9 repelling beads joined by 9 springs

Classical beads a to i move in three dimensions. Each of the springs ab, ah, bc, cd, ce, ef, ei, fg, gh has the energy r²/2, and each of the 36 pairs of beads adds −ln r, r being their distance. Springs can cross. Enclose the lowest energy E₀.

Bounds are rounded outwards (lower ones down, upper ones up), the best c down, and energies in other dimensions up. Gaps come from the printed bounds.

For any w > 0, −ln r ≥ m(w) − wr²/2 with m = (1 + ln w)/2, and equality at w = 1/r². Giving each pair a weight w leaves Σ m(w) plus a quadratic form in the positions, with the matrix Ω = L − L(w), where L is the springs' graph Laplacian and L(w) that of the weights. So Ω ⪰ 0 proves E₀ ≥ Σ m(w).

Equal weights. The degrees are 2, 2, 3, 1, 3, 2, 2, 2, 1, and det(λ − L) = λ(λ − 1)(λ − 3)(λ³ − 6λ² + 9λ − 3)(λ³ − 8λ² + 17λ − 7). Its lowest nonzero root, 0.46791, must cover the eigenvalue 9w of L(w), so w = 0.05199 and E₀ ≥ −35.23.

Paths. There are 9, 11, 12, 4 pairs at graph distances D = 1, 2, 3, 4. Try w = c/D². By Cauchy–Schwarz a pair's r² is at most D times the sum of r² along a shortest path, so it loads each spring there by c/D, shared equally among such paths. The loads, divided by c, are
ce: 1 + 4/2 + 6/3 + 2/4 = 5.5
bc ef: 1 + 3/2 + 5/3 + 2/4 = 4.6667
ab fg: 1 + 2/2 + 4/3 + 2/4 = 3.8333
cd ei: 1 + 2/2 + 3/3 + 2/4 = 3.5
ah gh: 1 + 2/2 + 3/3 + 1/4 = 3.25
Loads up to 1 keep Ω ⪰ 0, so c ≈ 0.1818. The unrounded c gives m ≈ −0.3524, −1.0455, −1.4510, −1.7387 and E₀ ≥ −39.04. Testing Ω directly allows c = 0.3053, for −29.71.

Free weights. E is convex in the Gram matrix of the beads, so its minimum in 8 dimensions is easy to find, and its unrounded distances give the best w, here rounded down.
pairs | D | r | w | m
ab fg | 1 | 1.964 | 0.259 | −0.1755
ah gh | 1 | 1.781 | 0.315 | −0.0776
bc ef | 1 | 2.182 | 0.21 | −0.2803
cd ei | 1 | 1.791 | 0.311 | −0.0840
ce | 1 | 2.451 | 0.166 | −0.3979
ac eg | 2 | 3.954 | 0.0639 | −0.8752
ag | 2 | 3.143 | 0.101 | −0.6463
bd fi | 2 | 3.413 | 0.0858 | −0.7279
be cf | 2 | 3.834 | 0.068 | −0.8441
bh fh | 2 | 3.414 | 0.0857 | −0.7285
ci de | 2 | 3.861 | 0.067 | −0.8515
ad gi | 3 | 5.366 | 0.0347 | −1.1805
ae cg | 3 | 4.831 | 0.0428 | −1.0756
af bg | 3 | 4.074 | 0.0602 | −0.9050
bf | 3 | 4.054 | 0.0608 | −0.9001
bi df | 3 | 5.567 | 0.0322 | −1.2179
ch eh | 3 | 4.932 | 0.0411 | −1.0959
di | 3 | 4.772 | 0.0439 | −1.0629
ai dg | 4 | 6.618 | 0.0228 | −1.3905
dh hi | 4 | 6.589 | 0.023 | −1.3861
Ω has the diagonal 1.101, 1.138, 2.03, 0.38, 2.03, 1.138, 1.101, 1.07, 0.38, and exact elimination finds only the positive pivots 1.10, 0.639, 1.15, 0.08, 0.468, 0.740, 0.01, 0.0005. So E₀ ≥ −28.800. Weights of 14 digits (<0.01 s) give −28.779265, and with the best of 150 descents in 3D,
−28.779265 ≤ E₀ ≤ −28.779264.

Relative to the spring energy, which the virial theorem fixes at 18, the gap is 36% with equal weights, 57% with paths, 5.2% with the best c and under 0.0001% with free weights. The relaxed optimum spans 2 dimensions (numerically), with Σx² = 44.1, 27.5 along its principal axes. In a ground state the form ½ Σ Ω_ij x_i·x_j of the 14-digit weights can't exceed their gap, 1×10⁻⁶. Past its lowest 3, the eigenvalues of that Ω exceed 0.23, so the squared distances from a plane sum to at most 9×10⁻⁶. In 1D the best found is −21.852.